Sharing the field among bonds: the XYZ model in a field on an infinite chain with second-neighbour bonds

Each site has a spin ½ with Pauli matrices X, Y, Z, and a string is a product of these. H is the sum of h over all shifts of the site numbers. Enclose the ground-state energy per site, e₀, for
  (a) h = −5X₁X₂ − 2Y₁Y₂ − Z₁Z₂ − 5X₁X₃ − 2Y₁Y₃ − Z₁Z₃ − 8Z₁
  (b) h = −10X₁X₂ − 2Y₁Y₂ − Z₁Z₂ − 18X₁X₃ − 2Y₁Y₃ − 18Z₁
  (c) h = −10X₁X₂ − 2Y₁Y₂ − Z₁Z₂ − 16X₁X₃ + 2Z₁Z₃ − 18Z₁
  (d) h = −3X₁X₂ − Y₁Y₂ − Z₁Z₂ − 4X₁X₃ − Y₁Y₃ − 6Z₁

Bounds are rounded outwards (lower ones down, upper ones up). Percentages come from the rounded numbers as printed.

(a) Giving each term its own lowest eigenvalue, e₀ ≥ −24. On one bond, ZZ = q = ±1 is conserved, so YY = −qXX and the second Z is q times the first. That leaves two anticommuting strings, so xXX + yYY + zZZ with fields −b and −b′ has the lowest level qz − √((x − qy)² + (b + qb′)²), listed below for q = 1 and then −1. Each site's field may be divided among its bonds so as to raise the total. Split h, up to shifts, into the left sides of
  −5X₁X₂ − 2Y₁Y₂ − Z₁Z₂ − 2Z₁ − 2Z₂ ≥ min(−1 − √(3² + 4²), 1 − √(7² + 0²)) = −6
  −5X₁X₃ − 2Y₁Y₃ − Z₁Z₃ − 2Z₁ − 2Z₃ ≥ −6
So e₀ ≥ −12.

Both values of q tie on every bond, as these fields are tuned to make a product state exact. With ⟨Z⟩ = 1/2 and ⟨X⟩ = √3/2 on every site, ⟨h⟩ = −10·(3/4) − 2·(1/4) − 8·(1/2) = −12. The bounds meet, so e₀ = −12.

(b) Term by term, e₀ ≥ −51. Split h, up to shifts, into the left sides of
  −10X₁X₂ − 2Y₁Y₂ − Z₁Z₂ − 3Z₁ − 3Z₂ ≥ min(−1 − √(8² + 6²), 1 − √(12² + 0²)) = −11
  −18X₁X₃ − 2Y₁Y₃ − 6Z₁ − 6Z₃ ≥ min(−√(16² + 12²), −√(20² + 0²)) = −20
So e₀ ≥ −31.

With ⟨Z⟩ = 1/3 and ⟨X⟩ = 2√2/3 on every site, ⟨h⟩ = −28·(8/9) − 1/9 − 18·(1/3) = −31. The bounds meet, so e₀ = −31.

(c) Term by term, e₀ ≥ −49. Split h, up to shifts, into the left sides of
  −10X₁X₂ − 2Y₁Y₂ − Z₁Z₂ − 3Z₁ − 3Z₂ ≥ −11
  −16X₁X₃ + 2Z₁Z₃ − 6Z₁ − 6Z₃ ≥ min(2 − √(16² + 12²), −2 − √(16² + 0²)) = −18
So e₀ ≥ −29.

With ⟨Z⟩ = 1/3 and ⟨X⟩ = 2√2/3 on every site, ⟨h⟩ = −26·(8/9) + 1/9 − 18·(1/3) = −29. The bounds meet, so e₀ = −29.

(d) Term by term, e₀ ≥ −16. Split h, up to shifts, into the left sides of
  −3X₁X₂ − Y₁Y₂ − Z₁Z₂ − Z₁ − Z₂ ≥ min(−1 − √(2² + 2²), 1 − √(4² + 0²)) = −1 − 2√2
  −4X₁X₃ − Y₁Y₃ − 2Z₁ − 2Z₃ ≥ min(−√(3² + 4²), −√(5² + 0²)) = −5
So e₀ ≥ −6 − 2√2 ≥ −8.8285.

For an upper bound, take these blocks side by side (unnormalized, with Z = 1 on ↑), repeated every two sites:
  5|↑⟩ + 3|↓⟩ on site 1, with ⟨X₁⟩ = 15/17, ⟨Y₁⟩ = 0, ⟨Z₁⟩ = 8/17
  5|↑⟩ + 3|↓⟩ on site 2, with ⟨X₂⟩ = 15/17, ⟨Y₂⟩ = 0, ⟨Z₂⟩ = 8/17
A term's mean is the product of its parts' means in the blocks. The terms of h and of its shift by 1 give e₀ ≤ [−3·(15/17)·(15/17) − (8/17)·(8/17) − 4·(15/17)·(15/17) − 6·(8/17) − 3·(15/17)·(15/17) − (8/17)·(8/17) − 4·(15/17)·(15/17) − 6·(8/17)]/2 = −2455/289 ≤ −8.4948.

Hence −8.8285 ≤ e₀ ≤ −8.4948, a gap of 3.9% of the trial energy's depth below the spectrum's mean (at 0). A ring of 12 sites gives −8.508 (uncertified).